Testing eight moments of four fermion modes

The c are fermion operators, and n = c†c. Does any state have these means?
  (a) ⟨n₂⟩ = 0.6, ⟨n₃⟩ = 0.3, ⟨n₁n₂⟩ = 0.4, ⟨n₁n₃⟩ = 0.2, ⟨n₂n₃⟩ = 0, ⟨c†₂c₃⟩ = −0.2, ⟨n₁c†₂c₃⟩ = 0.3, ⟨c†₁c†₂c₄c₃⟩ = 0.2
  (b) ⟨n₂⟩ = 0.7, ⟨n₃⟩ = 0.68, ⟨n₁n₂⟩ = 0.16, ⟨n₁n₃⟩ = 0, ⟨n₂n₃⟩ = 0.24, ⟨c†₂c₃⟩ = −0.5, ⟨n₁c†₂c₃⟩ = 0.1, ⟨c†₁c†₂c₄c₃⟩ = 0.32
  (c) ⟨n₂⟩ = 0.7, ⟨n₃⟩ = 0.6, ⟨n₁n₂⟩ = 0.05, ⟨n₁n₃⟩ = 0, ⟨n₂n₃⟩ = 0.25, ⟨c†₂c₃⟩ = 0, ⟨n₁c†₂c₃⟩ = −0.4, ⟨c†₁c†₂c₄c₃⟩ = −0.35
  (d) ⟨n₂⟩ = 0.64, ⟨n₃⟩ = 0.66, ⟨n₁n₂⟩ = 0.3, ⟨n₁n₃⟩ = 0.22, ⟨n₂n₃⟩ = 0.32, ⟨c†₂c₃⟩ = −0.18, ⟨n₁c†₂c₃⟩ = 0.2, ⟨c†₁c†₂c₄c₃⟩ = 0.4

(a) For A = x₁·n₂c₁ + x₂·c†₃c₂c₁ + x₃·n₃c₄ with real x, every state has ⟨A†A + AA†⟩ = xᵀMx ≥ 0 (the T2 condition). Here Mᵢⱼ is the real part of ⟨Oᵢ†Oⱼ + OⱼOᵢ†⟩, for the operators O in A. The given means are real, so the adjoint of each operator has the same mean:
  M₁₁ = ⟨n₂⟩; M₁₂ = ⟨c†₂c₃⟩ − ⟨n₁c†₂c₃⟩; M₁₃ = 0
  M₂₂ = ⟨n₃⟩ + ⟨n₁n₂⟩ − ⟨n₁n₃⟩ − ⟨n₂n₃⟩; M₂₃ = −⟨c†₁c†₂c₄c₃⟩
  M₃₃ = ⟨n₃⟩
With the given numbers, M = [[0.6, −0.5, 0], [−0.5, 0.5, −0.2], [0, −0.2, 0.3]]. No principal 2 × 2 minor is negative. Completing squares,
  10xᵀMx = (1/3)(−2x₂ + 3x₃)² + (1/6)(6x₁ − 5x₂)² − (1/2)x₂².

The squared forms are independent, so a negative coefficient makes xᵀMx negative for some x, and no state has these means. For example, A = 2n₂c₁ + n₃c₄ + 2c†₃c₂c₁ demands 4⟨n₂⟩ + 5⟨n₃⟩ + 8⟨c†₂c₃⟩ + 4⟨n₁n₂⟩ − 4⟨n₁n₃⟩ − 4⟨n₂n₃⟩ − 8⟨n₁c†₂c₃⟩ − 4⟨c†₁c†₂c₄c₃⟩ ≥ 0, but 4·0.6 + 5·0.3 + 8·(−0.2) + 4·0.4 − 4·0.2 − 8·0.3 − 4·0.2 = −0.1.

(b) With the given numbers, M = [[0.7, −0.6, 0], [−0.6, 0.6, −0.32], [0, −0.32, 0.68]]. Completing squares,
  50xᵀMx = (5/7)(7x₁ − 6x₂)² + (2/105)(15x₂ − 56x₃)² − (386/15)x₃².

No state has these means: A = 2n₂c₁ + n₃c₄ + 2c†₃c₂c₁ demands 4⟨n₂⟩ + 5⟨n₃⟩ + 8⟨c†₂c₃⟩ + 4⟨n₁n₂⟩ − 4⟨n₁n₃⟩ − 4⟨n₂n₃⟩ − 8⟨n₁c†₂c₃⟩ − 4⟨c†₁c†₂c₄c₃⟩ ≥ 0, but 4·0.7 + 5·0.68 + 8·(−0.5) + 4·0.16 − 4·0.24 − 8·0.1 − 4·0.32 = −0.2.

(c) With the given numbers, M = [[0.7, 0.4, 0], [0.4, 0.4, 0.35], [0, 0.35, 0.6]]. Completing squares,
  20xᵀMx = (2/7)(7x₁ + 4x₂)² + (1/12)(7x₂ + 12x₃)² − (55/84)x₂².

No state has these means: A = n₂c₁ + n₃c₄ − 2c†₃c₂c₁ demands ⟨n₂⟩ + 5⟨n₃⟩ − 4⟨c†₂c₃⟩ + 4⟨n₁n₂⟩ − 4⟨n₁n₃⟩ − 4⟨n₂n₃⟩ + 4⟨n₁c†₂c₃⟩ + 4⟨c†₁c†₂c₄c₃⟩ ≥ 0, but 0.7 + 5·0.6 + 4·0.05 − 4·0.25 + 4·(−0.4) + 4·(−0.35) = −0.1.

(d) With the given numbers, M = [[0.64, −0.38, 0], [−0.38, 0.42, −0.4], [0, −0.4, 0.66]]. Completing squares,
  50xᵀMx = (1/32)(32x₁ − 19x₂)² + (1/33)(−20x₂ + 33x₃)² − (2537/1056)x₂².

No state has these means: A = n₂c₁ + n₃c₄ + 2c†₃c₂c₁ demands ⟨n₂⟩ + 5⟨n₃⟩ + 4⟨c†₂c₃⟩ + 4⟨n₁n₂⟩ − 4⟨n₁n₃⟩ − 4⟨n₂n₃⟩ − 4⟨n₁c†₂c₃⟩ − 4⟨c†₁c†₂c₄c₃⟩ ≥ 0, but 0.64 + 5·0.66 + 4·(−0.18) + 4·0.3 − 4·0.22 − 4·0.32 − 4·0.2 − 4·0.4 = −0.14.